Power iteration with two-sided bounds for the quantum Blume–Capel model on a triangle

The bonds ⟨ij⟩ are 1–2, 1–3, 2–3. For spins 1, H = Σ J SᵢᶻSⱼᶻ + Σ D (Sᵢᶻ)² − Σ h Sᵢˣ. Enclose the lowest eigenvalue E₀ for
  (a) J = 2; D = 1; h = 2
  (b) J = 1; D = −1; h = 4
  (c) J = 2; D = 1; h = 1
  (d) J = 1; D = −1; h = 2

Bounds are rounded outwards (lower ones down, upper ones up). Percentages come from the rounded numbers as printed.

(a) To avoid roots, write each coefficient as ψ times √2 for every site with Sᶻ = 0. No off-diagonal element is positive, so by Perron–Frobenius some ground state is nonnegative and has every symmetry. Up to the site permutations (1 2 3) and (1 2), and flipping all spins, the amplitudes (with their weights) are ψ₁ on ↑↑↑ (2), ψ₂ on ↑↑0 (12), ψ₃ on ↑↑↓ (6), ψ₄ on ↑00 (24), ψ₅ on ↑0↓ (12), ψ₆ on 000 (8). The weight w counts the configurations that share an amplitude, times 2 for each site with Sᶻ = 0. H is symmetric for the squared norm Σ wψ², and ⟨H⟩ = Σ wψ(Hψ)/Σ wψ². On the amplitudes, H acts as
  (Hψ)₁ = 9ψ₁ − 6ψ₂
  (Hψ)₂ = −ψ₁ + 4ψ₂ − ψ₃ − 4ψ₄
  (Hψ)₃ = −2ψ₂ + ψ₃ − 4ψ₅
  (Hψ)₄ = −2ψ₂ + ψ₄ − 2ψ₅ − 2ψ₆
  (Hψ)₅ = −2ψ₃ − 4ψ₄
  (Hψ)₆ = −6ψ₄

For any positive ψ, E₀ lies between the least and the greatest ratio Hψ/ψ (Collatz–Wielandt), taken entry by entry. A well-chosen constant minus H amplifies the ground state, at least for the first few steps. Apply 7 − H repeatedly, removing common factors. Each row gives valid bounds, rounded outwards, with the first entry that sets each, and the best are kept:
ψ | Hψ | least ratio | greatest ratio
(1, 1, 1, 1, 1, 1) | (3, −2, −5, −5, −6, −6) | −6.0000 (ψ₅) | 3.0000 (ψ₁)
(4, 9, 12, 12, 13, 13) | (−18, −28, −58, −58, −72, −72) | −5.5385 (ψ₅) | −3.1111 (ψ₂)
(46, 91, 142, 142, 163, 163) | (−132, −392, −692, −692, −852, −852) | −5.2270 (ψ₅) | −2.8695 (ψ₁)
The last ψ has ⟨H⟩ = (−12144 − 428064 − 589584 − 2358336 − 1666512 − 1111008)/(4232 + 99372 + 120984 + 483936 + 318828 + 212552) ≤ −4.9726.

Hence −5.2270 ≤ E₀ ≤ −4.9726, a gap of 5.1% of the trial energy's depth below the best unsymmetrized configuration (at 0). Numerically (uncertified) E₀ ≈ −4.9842, so the lower bound has 95% of the slack.

(b) Now
  (Hψ)₁ = −12ψ₂
  (Hψ)₂ = −2ψ₁ − ψ₂ − 2ψ₃ − 8ψ₄
  (Hψ)₃ = −4ψ₂ − 4ψ₃ − 8ψ₅
  (Hψ)₄ = −4ψ₂ − ψ₄ − 4ψ₅ − 4ψ₆
  (Hψ)₅ = −4ψ₃ − 8ψ₄ − 3ψ₅
  (Hψ)₆ = −12ψ₄

Apply −3 − H repeatedly:
ψ | Hψ | least ratio | greatest ratio
(1, 1, 1, 1, 1, 1) | (−12, −13, −16, −13, −15, −12) | −16.0000 (ψ₃) | −12.0000 (ψ₁)
(9, 10, 13, 10, 12, 9) | (−120, −134, −188, −134, −168, −120) | −14.4616 (ψ₃) | −13.3333 (ψ₁)
(93, 104, 149, 104, 132, 93) | (−1248, −1420, −2068, −1420, −1824, −1248) | −13.8792 (ψ₃) | −13.4193 (ψ₁)
The last ψ has ⟨H⟩ = (−232128 − 1772160 − 1848792 − 3544320 − 2889216 − 928512)/(17298 + 129792 + 133206 + 259584 + 209088 + 69192) ≤ −13.7077.

Hence −13.8792 ≤ E₀ ≤ −13.7077, a gap of 1.8% of the trial energy's depth below the best unsymmetrized configuration (at −4). Numerically E₀ ≈ −13.7101, so the lower bound has 99% of the slack.

(c) Now
  (Hψ)₁ = 9ψ₁ − 3ψ₂
  (Hψ)₂ = −(1/2)ψ₁ + 4ψ₂ − (1/2)ψ₃ − 2ψ₄
  (Hψ)₃ = −ψ₂ + ψ₃ − 2ψ₅
  (Hψ)₄ = −ψ₂ + ψ₄ − ψ₅ − ψ₆
  (Hψ)₅ = −ψ₃ − 2ψ₄
  (Hψ)₆ = −3ψ₄

Apply 7 − H repeatedly:
ψ | Hψ | least ratio | greatest ratio
(1, 1, 1, 1, 1, 1) | (6, 1, −2, −2, −3, −3) | −3.0000 (ψ₅) | 6.0000 (ψ₁)
(1, 6, 9, 9, 10, 10) | (−9, 1, −17, −17, −27, −27) | −9.0000 (ψ₁) | 0.1667 (ψ₂)
(16, 41, 80, 80, 97, 97) | (21, −44, −155, −155, −240, −240) | −2.4743 (ψ₅) | 1.3125 (ψ₁)
(91, 331, 715, 715, 919, 919) | (−174, −509, −1454, −1454, −2145, −2145) | −2.3341 (ψ₅) | −1.5377 (ψ₂)
The last ψ has ⟨H⟩ = −72666816/33559264 ≤ −2.1653.

Hence −2.3341 ≤ E₀ ≤ −2.1653, a gap of 7.8% of the trial energy's depth below the best unsymmetrized configuration (at 0). Numerically E₀ ≈ −2.1739, so the lower bound has 95% of the slack.

(d) Now
  (Hψ)₁ = −6ψ₂
  (Hψ)₂ = −ψ₁ − ψ₂ − ψ₃ − 4ψ₄
  (Hψ)₃ = −2ψ₂ − 4ψ₃ − 4ψ₅
  (Hψ)₄ = −2ψ₂ − ψ₄ − 2ψ₅ − 2ψ₆
  (Hψ)₅ = −2ψ₃ − 4ψ₄ − 3ψ₅
  (Hψ)₆ = −6ψ₄

Apply −2 − H repeatedly:
ψ | Hψ | least ratio | greatest ratio
(1, 1, 1, 1, 1, 1) | (−6, −7, −10, −7, −9, −6) | −10.0000 (ψ₃) | −6.0000 (ψ₁)
(4, 5, 8, 5, 7, 4) | (−30, −37, −70, −37, −57, −30) | −8.7500 (ψ₃) | −7.4000 (ψ₂)
(22, 27, 54, 27, 43, 22) | (−162, −211, −442, −211, −345, −162) | −8.1852 (ψ₃) | −7.3636 (ψ₁)
(118, 157, 334, 157, 259, 118) | (−942, −1237, −2686, −1225, −2073, −942) | −8.0420 (ψ₃) | −7.8025 (ψ₄)
The last ψ has ⟨H⟩ = −19883496/2500912 ≤ −7.9504.

Hence −8.0420 ≤ E₀ ≤ −7.9504, a gap of 2.3% of the trial energy's depth below the best unsymmetrized configuration (at −4). Numerically E₀ ≈ −7.9524, so the lower bound has 98% of the slack.